Temple and Schur bounds for Ni₃ as a triangle

All 3 sites are Ni²⁺ (s = 1). H = Σ J Sᵢ·Sⱼ over 3 bonds (model values, cm⁻¹):
J = 10 on 1–3
J = 4 on 1–2
J = 3 on 2–3
Bound E(S), the lowest energy of total spin S, and find the ground state's spin.

Bounds are rounded outwards (lower ones down, upper ones up), and the squared elements w and the terms of Schur's sum are rounded up. Errors and differences come from the printed numbers.

With S(…) summing spins, H is H₀ = 10 S₁·S₃ + 3 S(1,3)·S₂ plus V = S₁·S₂. If S(1,3) has spin a, H₀ has Kambe's levels ε = 3.5 a(a+1) + 1.5 S(S+1) − 23. Also S₁·S₂ ≥ −1×(1 + 1) = −2.

By Weyl, a sector's nth level is at least its nth ε − 2; ρ is this bound for n = 2. Its first Kambe state has ⟨H⟩ = η ≥ E, where each bond of V adds J × projection factors × the dot product of the groups it joins. V's squared elements w to other states follow from 6j symbols, and only nonzero ones are listed. Temple gives E ≥ η − Σw/(ρ − η) if η < ρ. The Schur complement gives E ≥ L if L < ρ and Σ w/(ε − 2 − L) ≤ η − L.

S = 1, 3 multiplets: a = 0 at ε = −20, 1 at −13, 2 at 1.
  η = −20 + 0 = −20, and ρ = −15.
  To a = 1 at −13: w < 1.334
  Temple: E ≥ −20 − 1.334/5 ≥ −20.267.
  Schur: L = −20.254 works, as 1.334/5.254 ≤ 0.254 ≤ 0.254.

S = 0, 1 multiplet: a = 1 at ε = −16.
  η = −16 + 1×(1/2)×(−2) = −17, which is E.

Diagonalization certifies −20.199646 ≤ E(1) ≤ −20.199645. Errors from that upper end, relative to η − E ≈ −20 + 20.199645 = 0.199645, with Schur and Ritz keeping the lowest Kambe states exactly:
  Weyl: ≥ −22 (902%)
  Temple: ≥ −20.267 (34%)
  1 state: ≥ −20.254 (27%), ≤ −20 (100%)
  2 states: ≥ −20.199662 (<0.01%), ≤ −20.19903 (0.31%)

For other spins Weyl gives E(2) ≥ −9 from a = 1, E(3) ≥ 14 from a = 2. So S = 1 is lowest, by between −17 + 20.199645 = 3.199645 and −17 + 20.199646 = 3.199646 cm⁻¹.